Two protons and four neutrons in the 0d5/2 shell with a quadrupole force: bounds on the lowest I = 3, T = 1 level

Two protons and four neutrons occupy one j = 5/2 orbit, a finite basis of 12 states. In MeV,
H = −n₀ − 0.66 n₁ − 0.1 n₂ + 0.41 n₃ + 0.5 n₄ − 0.36 n₅,
where n_J counts the pairs of angular momentum J = 0, …, 5 (isospin 1 for even J, 0 for odd). The pair energies are those of a pure quadrupole–quadrupole attraction, rounded. Bound E, the lowest of the three levels with total spin I = 3 and isospin T = 1.

Bounds are rounded outwards (lower ones down, upper ones up), and the certificate's collected terms down. Gaps and percentages come from the printed numbers.

⟨H⟩ depends only on the mean n_J ≥ 0, so minimizing it under any conditions that every state obeys bounds E from below. There are 6·5/2 = 15 pairs, so E ≥ 15·(−1) = −15. Written as a sum over pairs, T² fixes Y = n₀ + n₂ + n₄ at T(T + 1)/2 + 3·6·4/8 = 10. Likewise I² fixes X = 2 n₁ + 6 n₂ + 12 n₃ + 20 n₄ + 30 n₅ at I(I + 1) + 6·4·j(j + 1) = 12 + 210 = 222. These sum rules give −6.40, at n₀ = 32/5, n₄ = 18/5 and n₅ = 5.

The square of the rank-k multipole operator (k = 2, …, 5) can't be negative. Recoupled into pairs, it is G_k = 6 + 2 Σ R_k(J) n_J ≥ 0, with R_k(J) = −6(−1)^J{5/2 5/2 J; 5/2 5/2 k} (a 6j symbol). The isovector one (k ≥ 1) is G′_k = 18 + 2 (Σ_(J even) − 3 Σ_(J odd)) R_k(J) n_J ≥ 0. The SO(5) quasi-spin Casimir gives n₀ = [(6 − v)(12 − v)/4 + t(t + 1) − 2]/6 at seniority v and reduced isospin t. State counting allows (v, t) = (4, 1) and (4, 0), with n₀ = 2/3 and 1/3, so 1/3 ≤ n₀ ≤ 2/3.

Of these 11 inequalities the minimum violates five. Each step imposes the violated one that raises the bound most. Only the closest runners-up are named, and bounds come from the unrounded minima.
1. Imposing n₀ ≤ 2/3 gives E ≥ −2.72, at n₀ = 2/3, n₂ = 172/21, n₄ = 8/7 and n₅ = 5. In its place, G₅ (which was −6.9) would give −3.40, G′₁ (which was −15) would give −4.27 and G₃ (which was −8.9) would give −4.81.
2. G′₁ = 18 − (70 n₀ − 186 n₁ + 46 n₂ − 66 n₃ − 10 n₄ + 150 n₅)/35 is −15.2 there. Imposing G′₁ ≥ 0 gives E ≥ −1.65, at n₀ = 2/3, n₁ = 19/16, n₂ ≈ 5.815, n₄ = 197/56 and n₅ = 61/16. In its place, G₄ (which was −1.0) would give −1.82 and G₅ (which was −1.2) would give −2.32.
Now all 11 hold. For a certificate, subtract the conditions with rounded multipliers, collect terms, and give all 15 pairs the lowest coefficient:
H ≥ H − 0.6429 (2/3 − n₀) − 0.07031 G′₁ − 0.8868 (Y − 10) − 0.03482 (X − 222)
≥ 14.9038 − 1.1033 n₀ − 1.1033 n₁ − 1.1034 n₂ − 0.1405 n₃ − 1.1033 n₄ − 1.1033 n₅
≥ 14.9038 − 15·1.1034 ≥ −1.65.
Leaving out one group at a time, the linear program falls to −2.81 without seniority and to −1.82 without the G′_k, and can spare the even-rank G_k or the odd-rank G_k.

Trial states in this sector bound E from above. The best I = 3, T = 1 vector in 18 determinants (30 ms), with n_J ≈ 0.67, 1.03, 4.45, 1.31, 4.88, 2.66, gives E ≤ 0.23. (A state of greatest G₂ does as well, to two decimals.) The best vector's excess of 1.88 MeV over −1.65 comes from the certificate's terms (multiplier times value in the unrounded state), led by 0.9629·1.31 for n₃ (67%) and 0.07031·8.74 for G′₁ (33%).

For O of the form a†a†a† (T1) or a†a†a (T2), the three-body terms of O†O + OO† ≥ 0 cancel, which leaves 25 matrix conditions on the n_J, of size ≤ 6. Step 2 violates ten, above all T2 at rank 7/2 and isospin 1/2. That one implies 9 n₀ + 150 n₁ − 45 n₂ + 203 n₃ + 25 n₄ − 60 n₅ ≥ 0, where step 2 has −218, and this cut alone gives −1.09. With all 25, a minimum (uncertified) has n_J ≈ 0.67, 1.02, 5.10, 0.81, 4.23, 3.17.
conditions | E ≥ | gap | time
sum rules | −6.40 | 638% | <1 ms
linear program | −1.65 | 181% | 1 ms
+ T1 | −0.66 | 86% | 20 ms
+ T2 | −0.55 | 75% | 40 ms
Gaps to the upper bound are shares of the 1.04 MeV of binding below 1.27, the mean energy of all T = 1 states. So −0.55 ≤ E ≤ 0.23 MeV, with the lower bound from the T2 row, whose own certificate isn't printed.

Nearby spins have these numbers of levels, two lower bounds and upper bound.
I | levels | linear program | + T1, T2 | E ≤
0 | 2 | −3.28 | −2.09 | −2.04
1 | 1 | −1.82 | −0.75 | 0.72
2 | 5 | −2.50 | −1.67 | −1.25
3 | 3 | −1.65 | −0.55 | 0.23
4 | 5 | −2.01 | −1.06 | −0.57
5 | 2 | −1.02 | −0.05 | 1.32
6 | 3 | −0.61 | 0.31 | 0.68
7 | 1 | −0.12 | 0.94 | 1.87
The lowest T = 1 level lies at or below −2.04. Run on all 9 possible spins, listed or not, the linear program leaves I = 0 or 2 for it, the least bound among the rest being −2.01 at I = 4. Adding T1 and T2 proves that I = 0, the least bound among the rest being −1.67 at I = 2.